The anatomy of a DQG certificate for OsO₄, (10e, 10o)

The model geometry is Td, with these bond lengths in Å: each Os–O 1.71. H is the Coulomb Hamiltonian of 10 electrons in the 10 natural orbitals of a ¹A₁ CASSCF/def2-SVP (core potential on Os) solution, with 19 inner orbitals (8 a₁, 1 a₂, 5 b₁, 5 b₂) kept full. This finite model is defined by its integrals in double precision, and its lower bounds say nothing about the continuum.

Orbitals (C2v labels; main atomic weights):
1 (a₁): π(Os–O2, Os–O3); O2/O3 2p 70%, Os 5d 24%
2 (a₁): σ(Os–O2, Os–O3); O2/O3 2p 76%, Os 5d 18%
3 (b₁): σ(Os–O2, Os–O3); O2/O3 2p 69%, Os 5d 26%
4 (a₂): π(Os–O2, Os–O3); O2/O3 2p 65%, Os 5d 24%
5 (b₂): nonbonding; O2/O3 2p 87%
6 (a₂): π*(Os–O); Os 5d 44%, O2/O3 2p 34%
7 (a₁): mixed; Os 5d 42%, O2/O3 2p 34%, non-valence 10%
8 (b₁): σ*(Os–O2, Os–O3); Os 5d 42%, O2/O3 2p 35%, non-valence 12%
9 (b₂): σ*(Os–O1, Os–O4); Os 5d 33%, O1/O4 2p 21%, non-valence 33%
10 (a₁): π*(Os–O1, Os–O4); Os 5d 33%, O1/O4 2p 20%, non-valence 26%

The determinant Φ with occupations |2222200000⟩ lies at −388.8228 hartree. E is H's lowest singlet eigenvalue, in millihartree (mEh) from there, and −E will be called the correlation energy. Which spin and symmetry blocks of the D, Q and G conditions carry the lower bound, and which squares hold its slack?

Energy bounds are rounded outwards (lower ones down, upper ones up). The gaps and percentages that follow come from the printed numbers, except the channels' shares in Φ and Ψ, which are rounded to add up to 100%.

⟨H⟩ is linear in the one- and two-electron density matrices (the moments), so its minimum under conditions that every state obeys is a lower bound, here certified in interval arithmetic. The minimizing moments are called the optimum. With annihilators a, occupations n = a†a and their total N, ⟨B†B⟩ ≥ 0 for any linear combination B of monomials aa (D), a†a† (Q) or a†a (G). For aaa (T1) or a†aa (T2), the three-electron terms cancel in ⟨B†B + BB†⟩ ≥ 0. T2′ is ⟨B†B + CC†⟩ ≥ 0, where C is of type a†aa and B adds single annihilators to it. The moments are spin-invariant, and obey the sum rules ⟨X(N − 10)⟩ = ⟨XS_z⟩ = 0 for X = 1 or a†a. So the 10 electrons form 15 singlet and 30 triplet pairs, as do the 10 holes. The singlet operators are P(p,q) = (a_p↑a_q↓ + a_q↑a_p↓)/√2, P(p,p) = a_p↑a_p↓ and C(p,q) = (a†_p↑a_q↑ + a†_p↓a_q↓)/√2, and the triplets are represented by R(p,q) = a_p↑a_q↑ and M(p,q) = a†_p↑a_q↓. Each condition thus splits into a singlet and a triplet channel, which are matrices with a row for each operator.

Full CI (4,956 ¹A₁ functions) gives a state Ψ with the leading weights |2222200000⟩ 0.870, |2221110010⟩ 0.013, |2122110100⟩ 0.0089, |2212111000⟩ 0.0086, |2112201100⟩ 0.0084, |2222020000⟩ 0.0081 and occupations 1.966, 1.947, 1.941, 1.936, 1.930, 0.094, 0.062, 0.061, 0.040, 0.023. Ψ proves E ≤ −226.237 and is numerically exact, so a lower bound's gap to that is its own slack. DQG gives E ≥ −243.05 in 0.5 s, a gap of 16.813 mEh, or 7.4% of the correlation energy.

The multipliers found write H − L = Σ w B†B, with L the bound and w ≥ 0 in mEh, up to the sum rules and the spin average. So in Φ the squares add up to −L = 243.05 mEh. These are the largest, with the leading terms of each normalized B (all such details are uncertified).
block | terms of B that annihilate Φ | its other terms | w | ⟨B†B⟩ in Φ | product
G singlet A₁ | 0.45 C(3,8) − 0.38 C(4,6) + 0.38 C(2,7) + … | −0.17 C(6,4) + 0.14 C(8,3) − 0.12 C(9,5) − 0.11 C(7,1) − 0.10 C(10,1) + … | 1225 | 0.098 | 120
G singlet B₁ | 0.37 C(2,8) + 0.34 C(3,7) + 0.33 C(5,6) + … | 0.13 C(6,5) + 0.10 C(7,3) + 0.10 C(8,2) + 0.08 C(9,4) + 0.03 C(8,1) + … | 1824 | 0.042 | 76.6
G triplet A₁ | 0.46 M(3,8) − 0.39 M(5,9) + 0.38 M(2,7) + … | 0.09 M(6,4) − 0.08 M(8,3) − 0.07 M(7,2) + 0.06 M(9,5) + 0.05 M(7,1) + … | 376 | 0.027 | 10.2
Q singlet A₁ | 0.50 P†(2,2) + 0.45 P†(3,3) + 0.44 P†(5,5) + … | 0.10 P†(6,6) + 0.09 P†(8,8) + 0.08 P†(7,7) + 0.06 P†(9,9) + 0.05 P†(10,10) | 192 | 0.031 | 5.95
That is 88% of the sum.

In Ψ they add up to the gap, and the bound would be exact if every B annihilated Ψ. These are the largest there.
block | terms of B that annihilate Φ | its other terms | w | ⟨B†B⟩ in Ψ | product
G singlet B₁ | 0.37 C(2,8) + 0.34 C(3,7) + 0.33 C(5,6) + … | 0.13 C(6,5) + 0.10 C(7,3) + 0.10 C(8,2) + 0.08 C(9,4) + 0.03 C(8,1) + … | 1824 | 0.0013 | 2.37
G singlet A₁ | 0.45 C(3,8) − 0.38 C(4,6) + 0.38 C(2,7) + … | −0.17 C(6,4) + 0.14 C(8,3) − 0.12 C(9,5) − 0.11 C(7,1) − 0.10 C(10,1) + … | 1225 | 0.0018 | 2.21
G singlet B₁ | 0.42 C(7,8) − 0.41 C(4,9) − 0.34 C(8,10) + … | −0.07 C(8,2) − 0.07 C(6,5) − 0.07 C(7,3) − 0.06 C(9,4) + 0.02 C(10,3) + … | 196 | 0.0028 | 0.549
G triplet A₁ | 0.46 M(3,8) − 0.39 M(5,9) + 0.38 M(2,7) + … | 0.09 M(6,4) − 0.08 M(8,3) − 0.07 M(7,2) + 0.06 M(9,5) + 0.05 M(7,1) + … | 376 | 0.0014 | 0.526
That is 34% of the sum.

Each channel's share of those two sums, over all its squares before rounding, and the bound without it:
channel | rows | in Φ | in Ψ | E ≥ without it | factor on the gap
D singlet | 55 | 4% | 5% | −248.4 | ×1.32
D triplet | 45 | < 1% | 3% | −243.90 | ×1.05
Q singlet | 55 | 5% | 6% | −248.5 | ×1.32
Q triplet | 45 | < 1% | 7% | −244.45 | ×1.08
G singlet | 100 | 84% | 67% | −1642 | ×84.2
G triplet | 100 | 7% | 12% | −256.9 | ×1.82

Without the G singlet, the optimum violates G, for example on orbitals 4 [π(Os–O2, Os–O3)], 5 [nonbonding], 6 [π*(Os–O)] and 9 [σ*(Os–O1, Os–O4)]. Take B₁ = a†₆↑a₄↑, B₂ = a†₅↑a₉↑ and B₃ = a†₅↓a₉↓.
rounded mean of | Ψ | optimum
B₁†B₁ = n₄↑(1−n₆↑) = n₄↑ − n₄↑n₆↑ | 0.944 | 0.400
B₂†B₂ = (1−n₅↑)n₉↑ = n₉↑ − n₅↑n₉↑ | 0.012 | 0.170
B₃†B₃ = (1−n₅↓)n₉↓ = n₉↓ − n₅↓n₉↓ | 0.012 | 0.170
B₁†B₂ = a†₄↑a₆↑a†₅↑a₉↑ = a†₄↑a†₅↑a₉↑a₆↑ | −0.001 | −0.302
B₁†B₃ = a†₄↑a₆↑a†₅↓a₉↓ = a†₄↑a†₅↓a₉↓a₆↑ | −0.059 | −0.224
B₂†B₃ = a†₉↑a₅↑a†₅↓a₉↓ = −a†₅↓a†₉↑a₉↓a₅↑ | 0.005 | −0.031
For B = B₁ + B₂ + B₃, the last column gives ⟨B†B⟩ = 0.400 + 0.170 + 0.170 − 2×0.302 − 2×0.224 − 2×0.031 = −0.374, against 0.858 in Ψ.

Without the G triplet, the optimum violates G, for example on orbitals 2, 3 [σ(Os–O2, Os–O3)], 7 [mixed] and 8 [σ*(Os–O2, Os–O3)]. Take B₁ = a†₈↑a₇↓, B₂ = a†₃↑a₂↓ and B₃ = a†₂↑a₃↓.
rounded mean of | Ψ | optimum
B₁†B₁ = n₇↓(1−n₈↑) = n₇↓ − n₇↓n₈↑ | 0.024 | 0.018
B₂†B₂ = n₂↓(1−n₃↑) = n₂↓ − n₂↓n₃↑ | 0.023 | 0.015
B₃†B₃ = (1−n₂↑)n₃↓ = n₃↓ − n₂↑n₃↓ | 0.020 | 0.011
B₁†B₂ = a†₇↓a₈↑a†₃↑a₂↓ = a†₃↑a†₇↓a₈↑a₂↓ | −0.005 | −0.010
B₁†B₃ = a†₇↓a₈↑a†₂↑a₃↓ = a†₂↑a†₇↓a₈↑a₃↓ | −0.008 | −0.013
B₂†B₃ = a†₂↓a₃↑a†₂↑a₃↓ = −a†₂↑a†₂↓a₃↓a₃↑ | −0.006 | −0.010
For B = B₁ + B₂ + B₃, the last column gives ⟨B†B⟩ = 0.018 + 0.015 + 0.011 − 2×0.010 − 2×0.013 − 2×0.010 = −0.022, against 0.029 in Ψ.

Without the Q singlet, the optimum violates Q, for example on orbitals 4 [π(Os–O2, Os–O3)], 5 [nonbonding] and 6 [π*(Os–O)]. Take B₁ = a†₆↑a†₆↓, B₂ = a†₄↑a†₄↓ and B₃ = a†₅↑a†₅↓.
rounded mean of | Ψ | optimum
B₁†B₁ = (1−n₆↑)(1−n₆↓) = 1 − n₆↑ − n₆↓ + n₆↑n₆↓ | 0.926 | 0.924
B₂†B₂ = (1−n₄↑)(1−n₄↓) = 1 − n₄↑ − n₄↓ + n₄↑n₄↓ | 0.011 | 0.017
B₃†B₃ = (1−n₅↑)(1−n₅↓) = 1 − n₅↑ − n₅↓ + n₅↑n₅↓ | 0.013 | 0.011
B₁†B₂ = a₆↓a₆↑a†₄↑a†₄↓ = a†₄↑a†₄↓a₆↓a₆↑ | −0.088 | −0.115
B₁†B₃ = a₆↓a₆↑a†₅↑a†₅↓ = a†₅↑a†₅↓a₆↓a₆↑ | −0.090 | −0.108
B₂†B₃ = a₄↓a₄↑a†₅↑a†₅↓ = a†₅↑a†₅↓a₄↓a₄↑ | 0.011 | −0.003
For B = B₁ + 3B₂ + 3B₃, the last column gives ⟨B†B⟩ = 0.924 + 9×0.017 + 9×0.011 − 6×0.115 − 6×0.108 − 18×0.003 = −0.216, against 0.272 in Ψ.

Without the D singlet, the optimum violates D, for example on orbitals 4 [π(Os–O2, Os–O3)], 6 [π*(Os–O)] and 8 [σ*(Os–O2, Os–O3)]. Take B₁ = a₄↓a₄↑, B₂ = a₆↓a₆↑ and B₃ = a₈↓a₈↑.
rounded mean of | Ψ | optimum
B₁†B₁ = n₄↑n₄↓ | 0.947 | 0.946
B₂†B₂ = n₆↑n₆↓ | 0.020 | 0.017
B₃†B₃ = n₈↑n₈↓ | 0.009 | 0.008
B₁†B₂ = a†₄↑a†₄↓a₆↓a₆↑ | −0.088 | −0.115
B₁†B₃ = a†₄↑a†₄↓a₈↓a₈↑ | −0.011 | −0.055
B₂†B₃ = a†₆↑a†₆↓a₈↓a₈↑ | 0.003 | −0.005
For B = B₁ + 4B₂ + 4B₃, the last column gives ⟨B†B⟩ = 0.946 + 16×0.017 + 16×0.008 − 8×0.115 − 8×0.055 − 32×0.005 = −0.174, against 0.715 in Ψ.

Without the Q triplet, the optimum violates Q, for example on orbitals 1 [π(Os–O2, Os–O3)], 7 [mixed] and 10 [π*(Os–O1, Os–O4)]. Take B₁ = a†₁↑a†₁₀↑ and B₂ = a†₁↑a†₇↑.
rounded mean of | Ψ | optimum
B₁†B₁ = (1−n₁↑)(1−n₁₀↑) = 1 − n₁↑ − n₁₀↑ + n₁↑n₁₀↑ | 0.0098 | 0.0099
B₂†B₂ = (1−n₁↑)(1−n₇↑) = 1 − n₁↑ − n₇↑ + n₁↑n₇↑ | 0.0071 | 0.0041
B₁†B₂ = −(1 − n₁↑)a†₇↑a₁₀↑ | −0.0070 | −0.0084
In the last column the cross term's size exceeds the Cauchy–Schwarz limit √(0.0099×0.0041) = 0.0064. For B = B₁ + B₂, ⟨B†B⟩ = 0.0099 + 0.0041 − 2×0.0084 = −0.0028, against 0.0029 in Ψ.

Dropping a single symmetry block of G gives these lower bounds, and factors on the gap.
symmetry | rows | singlet | triplet
A₁ | 28 | −1513 (×76.5) | −251.6 (×1.51)
A₂ | 24 | −252.6 (×1.57) | −243.26 (×1.01)
B₁ | 24 | −1117 (×53.0) | −250.7 (×1.46)
B₂ | 24 | −253.2 (×1.60) | −243.20 (×1.01)

Adding three-index channels to DQG, one at a time:
added | rows | E ≥ | gap closed | seconds
T1 doublet | 330 | −237.05 | 36% | 1.3
T1 quartet | 120 | −239.51 | 21% | 0.6
T2′ doublet | 1010 | −228.175 | 88% | 8.6
T2′ quartet | 450 | −236.84 | 37% | 1.7
all four | 1910 | −228.175 | 88% | 14